Two electrons in a tilted box, in one dimension

Two electrons (ħ = m = 1) move in the continuum between hard walls at x = ±4, in the potential v(x) = 0.1x. They have the softened Coulomb repulsion w(r) = 1/√(r² + 0.25). E is the lowest singlet, and E′ the lowest triplet.

Bounds, including those on w, one-electron levels and Onsager's cost, are rounded outwards (lower ones down, upper ones up). Gaps come from the printed numbers.

The lowest one-electron levels are:
orbital | free wavenumber | energy to first order in v | certified at least
1 | (1/8)π | 0.0771 + 0 | 0.0002
2 | (1/4)π | 0.3084 + 0 | 0.3229
3 | (3/8)π | 0.6940 + 0 | 0.7092
4 | (1/2)π | 1.2337 + 0 | 1.2434
Dropping w gives E ≥ 2 × 0.0002 = 0.0004, and w ≥ w(8) ≥ 0.124 raises that to 0.1244.

Onsager: w is positive definite, so the two electrons with countercharges 0.7 and 0.6 at −2.25 and 1 have energy ≥ 0, self-terms included. In place of their repulsion, v gains 0.7w(|x + 2.25|) + 0.6w(|x − 1|), at a cost of ½(2 + 0.7² + 0.6²)w(0) + 0.42w(3.25) ≤ 2.978. The new levels give E ≥ 2 × 1.009 − 2.978 = −0.960, worse than dropping w.

A preliminary trial state gives E ≤ 0.66. Bazley's inequality w ≥ P[P(w + c)⁻¹P]⁻¹P − c holds for any projection P and shift c > 0. If P keeps the orbital products with energy under the cutoff 0.66 + c, all others stay at or above 0.66, and a finite matrix gives the bound. For the orbitals (1,1) alone, ⟨w⟩ ≈ 0.968 would become 1/0.6619 − 0.7 ≈ 0.811 at c = 0.7. The cutoff 1.36 keeps six singlets and gives 0.651. The best trial state's main configurations in the first eight orbitals have these uncertified weights.
orbitals | energy | in that matrix's lowest state | in the best trial state
(1,1) | 2 × 0.0002 = 0.0004 | 0.5472 | 0.5331
(1,2) | 0.0002 + 0.3229 = 0.3231 | 0.2175 | 0.2226
(2,2) | 2 × 0.3229 = 0.6458 | 0.1305 | 0.1349
(1,3) | 0.0002 + 0.7092 = 0.7094 | 0.1007 | 0.1037
(2,3) | 0.3229 + 0.7092 = 1.0321 | 0.0028 | 0.0030
(1,4) | 0.0002 + 1.2434 = 1.2436 | 0.0012 | 0.0013
(3,3) | 2 × 0.7092 = 1.4184 | left out | 0.0009
all others | – | 0.0001 | 0.0005

Rayleigh–Ritz gives upper bounds, and gaps are relative to w's effect, 0.653.
c | cutoff | states | lower | upper | gap | time
0.7 | 1.36 | 6 | 0.6519 | 0.6564 | 0.69% | 60 ms
3 | 3.66 | 17 | 0.65348 | 0.65409 | 0.093% | 80 ms
10 | 10.66 | 53 | 0.653684 | 0.653720 | 0.0055% | 90 ms
30 | 30.66 | 153 | 0.6536948 | 0.6536961 | 0.00020% | 0.16 s
So 0.6536948 ≤ E ≤ 0.6536961. The trial state has ⟨w⟩ ≈ 0.413 and largest natural occupations 1.556, 0.428, 0.015, under 0.001.

The same method encloses the other state.
state | bound without w | main orbitals and weight | lower | upper | minus E
lowest triplet | 0.3231 | (1,2), 94% | 0.691637 | 0.691656 | [0.0379409, 0.0379612]

Other repulsions give:
w | E | E′ − E
0.1/√(r² + 0.25) | [0.09427, 0.09428] | [0.26954, 0.26956]
0.25/√(r² + 0.25) | [0.22266, 0.22267] | [0.20032, 0.20034]
0.5/√(r² + 0.25) | [0.40145, 0.40146] | [0.11572, 0.11574]
1.5/√(r² + 0.25) | [0.83760, 0.83761] | [0.01409, 0.01411]